Moment hierarchy for the spin-1 Heisenberg model on a six-coordinated hexagonal net, J = (1, 0.4)

Spins 1 sit on an infinite six-coordinated hexagonal net. Its 3D cell has three sites (A1 to A3), and A2(1,0,0) is A2 shifted by (1,0,0) cells. Each cell's nine bonds form two symmetry classes:
class 1, J₁ = 1: A1–A2, A1–A2(1,0,0), A1–A3(0,0,−1), A1–A3(0,−1,−1), A2–A3, A2–A3(−1,−1,0) (making a connected net)
class 2, J₂ = 0.4: A1–A1(0,0,1), A2–A2(0,0,1), A3–A3(0,0,1) (making chains)
H = Σ J Sᵢ·Sⱼ counts each bond once, with ħ = 1. Bound the ground-state energy per site, e.

Bounds and proved ranges are rounded outwards (lower ends down, upper ends up), and a tiny safety margin can shift even round values. Gaps and percentages come from the printed numbers.

Let c₁, c₂ be the means of ⟨S·S⟩ over each class. Then e = 2c₁ + 0.4 c₂. Squares give a first bound. Their four-spin terms cancel by S×S = iS, and an unbonded pair is given its extreme S·S.
Let S be A1's spin, and L₁ the sum over A2, A2(1,0,0), A3(0,0,−1), A3(0,−1,−1) and L₂ the sum over A1(0,0,1), A1(0,0,−1). For U = −5.67 S − L₁ − 0.38 L₂ + iS×(L₁ + 0.38 L₂) and V = 5.67 + S·(L₁ + 0.38 L₂),
  0 ≤ U†·U + V² = 96.4467 + 31.02 S·L₁ + 12.4944 S·L₂ + 3L₁² + 2.28 L₁·L₂ + 0.4332 L₂².
On average S·L₁ = 4c₁, S·L₂ = 2c₂, L₁² ≤ 20, L₁·L₂ ≤ 8 and L₂² ≤ 6, so 124.08 c₁ + 24.9888 c₂ ≥ −177.2859.
Multiplying by 0.01612 gives e ≥ −2.85785 + R, with the remainder R = −0.00017 c₁ − 0.00282 c₂ (rounded away from zero). Since c₁ ≤ 1 and c₂ ≤ 1, R ≥ −0.00299. So e ≥ −2.8609.

Any state bounds e from above. These repeat a unit along the given cell vectors, perhaps with commuting or disjoint gates on top, so that interval arithmetic can evaluate them on the infinite lattice.
optimized unit | repeated by | e ≤
six unentangled spins | (1,0,0) (0,1,0) (0,0,2) | −2.4 + 10⁻⁶
six spins with 18 commuting gates exp(−iθSᶻSᶻ), one a bond, in local axes | (1,0,0) (0,1,0) (0,0,2) | −2.6367
one 10-site and one 8-site cluster | (1,1,−2) (1,0,2) (0,1,2) | −2.5279
one 10-site and two 7-site clusters joined by eight 3-site gates | (1,2,0) (1,0,2) (1,0,−2) | −2.6049

The matrix ⟨P†Q⟩ over any list of operators is positive semidefinite in every state. A ground state averaged over symmetries keeps its energy, so entries can be equated under translations and 12 point operations, and many vanish or coincide by spin symmetries and time reversal. Optimizing over the remaining entries, or moments, is a semidefinite program, whose dual certificate is verified in interval arithmetic. The list is centred on A1, with 1 included, and reach is the sum of an operator's sites' distances from the centre, in bonds. For example, with A1, A2, A1(0,0,1) as sites 0 to 2, the matrix's real part, summed over components, includes
P \ Q | S₀ | S₁ | S₂ | iS₀×S₁ | iS₀×S₂
S₀ | 2 | c₁ | c₂ | −c₁ | −c₂
S₁ | c₁ | 2 | ⟨S₁·S₂⟩ | c₁ | 0
S₂ | c₂ | ⟨S₁·S₂⟩ | 2 | 0 | c₂
iS₀×S₁ | −c₁ | c₁ | 0 | 4 − c₁ − ⟨(S₀·S₁)²⟩ | 2⟨S₁·S₂⟩ − Re⟨(S₀·S₁)(S₀·S₂)⟩
iS₀×S₂ | −c₂ | 0 | c₂ | 2⟨S₁·S₂⟩ − Re⟨(S₀·S₁)(S₀·S₂)⟩ | 4 − c₂ − ⟨(S₀·S₂)²⟩

rung | operators added (how many) | moments | e ≥ | relative gap to −2.6367 | uncertified c₁, c₂ | seconds
1 | Sᵢ to reach 1 (7) | 7 | −4.8001 | 82% | −2.00, −2.00 | <0.1
2 | Sᵢ to reach 3 (67) | 82 | −4.8001 | 82% | −2.00, −2.00 | <0.1
3 | Sᵢ·Sⱼ on bonds to reach 3 (36) | 165 | −4.8001 | 82% | −2.00, −2.00 | <0.1
4 | Sᵢ×Sⱼ on bonds to reach 3 (36) | 309 | −2.7763 | 5.3% | −1.18, −1.03 | 0.3
5 | rank-2 SᵢSⱼ on bonds to reach 3 (36) | 309 | −2.7762 | 5.3% | −1.18, −1.03 | 0.3
6 | products of spins two steps apart to reach 2 (99) | 908 | −2.7164 | 3.0% | −1.16, −1.00 | 1
7 | three-spin products to reach 2 (60) | 1204 | −2.7150 | 3.0% | −1.16, −1.00 | 2
8 | Sᵢ to reach 4 (141); Sᵢ·Sⱼ on bonds to reach 5 (114); Sᵢ×Sⱼ on bonds to reach 5 (114); rank-2 SᵢSⱼ on bonds to reach 5 (114) | 3823 | −2.7004 | 2.4% | −1.15, −0.99 | 27
Rank 2 is the symmetric traceless part of the tensor product, and pairs two steps apart get all three products. Three-spin products live on connected triples, as Sᵢ(Sⱼ·Sₖ) and Sᵢ·(Sⱼ×Sₖ). The levels of a two-arm star require 2c₂ ≥ −3, but rungs 1, 2 and 3 have −4.00, −4.00 and −4.00. Rung 4 has −2.06.

Starting from rung 7's −2.7150, each group of operators is either dropped or extended by one shell, and the extensions' gains were used to choose rung 8:
operators | e ≥ if dropped | next reach (how many) | moments | e ≥ if extended
Sᵢ | −2.8424 | 4 (141) | 2127 | −2.7049
Sᵢ·Sⱼ on bonds | −2.7328 | 5 (114) | 1770 | −2.7149
Sᵢ×Sⱼ on bonds | −2.7820 | 5 (114) | 2334 | −2.7055
rank-2 SᵢSⱼ on bonds | −2.7150 | 5 (114) | 2900 | −2.7150
products of spins two steps apart | −2.7477 | not run | – | –
three-spin products | −2.7164 | 3 (180) | 2730 | −2.7139
Dropping Sᵢ costs most, 0.1274 or 163% of that rung's gap. Of the extensions that were run, that of Sᵢ gains most, 0.0101 or 13% of that rung's gap.

Rung 8 raises the −2.8609 worked out above to −2.7004, with a separate certificate that isn't printed. So −2.7004 ≤ e ≤ −2.6367, which is 0.2367 to 0.3004 below the unentangled state's −2.4. Quantum Monte Carlo on 1296 sites at temperature 1/20 gives an uncertified −2.6698 ± 0.0005, 48% of the way from the lower bound to the upper. Minimizing and maximizing a mean under rung 7 and e ≤ −2.6367 bounds it too.
symmetry-averaged mean | rung 8, uncertified | best trial state | proved range
c₁ | −1.152 | −1.122 | −1.173 to −1.082
c₂ | −0.992 | −0.981 | −1.177 to −0.743
S·S on A1–A3 (2 steps) | 0.929 | not run | 0.787 to 0.993
S·S on A1–A2(0,0,1) (2 steps) | 0.895 | not run | 0.630 to 0.990
S·S on A1–A2(0,−1,0) (3 steps) | −0.904 | not run | −1.093 to −0.621
S·S on A1–A3(0,0,1) (3 steps) | −0.888 | not run | −1.123 to −0.475
S·S on A1–A1(1,1,0) (4 steps) | 0.888 | not run | not run

At other values of the spin S, rung 7 and a state with commuting gates, its repeating unit and angles chosen afresh for each row, give these bounds, beside the rung's uncertified means, all divided by S²:
S | e/S² ≥ | e/S² ≤ | relative gap | c₁ | c₂ | S·S on A1–A3
1/2 | −3.0683 | −2.8971 | 5.9% | −1.34 | −0.97 | 0.86
3/2 | −2.6056 | −2.5552 | 2.0% | −1.10 | −1.00 | 0.96
2 | −2.5525 | −2.5154 | 1.5% | −1.08 | −1.00 | 0.97
5/2 | −2.5212 | −2.4918 | 1.2% | −1.06 | −1.00 | 0.97
3 | −2.5005 | −2.4763 | 0.98% | −1.05 | −1.00 | 0.98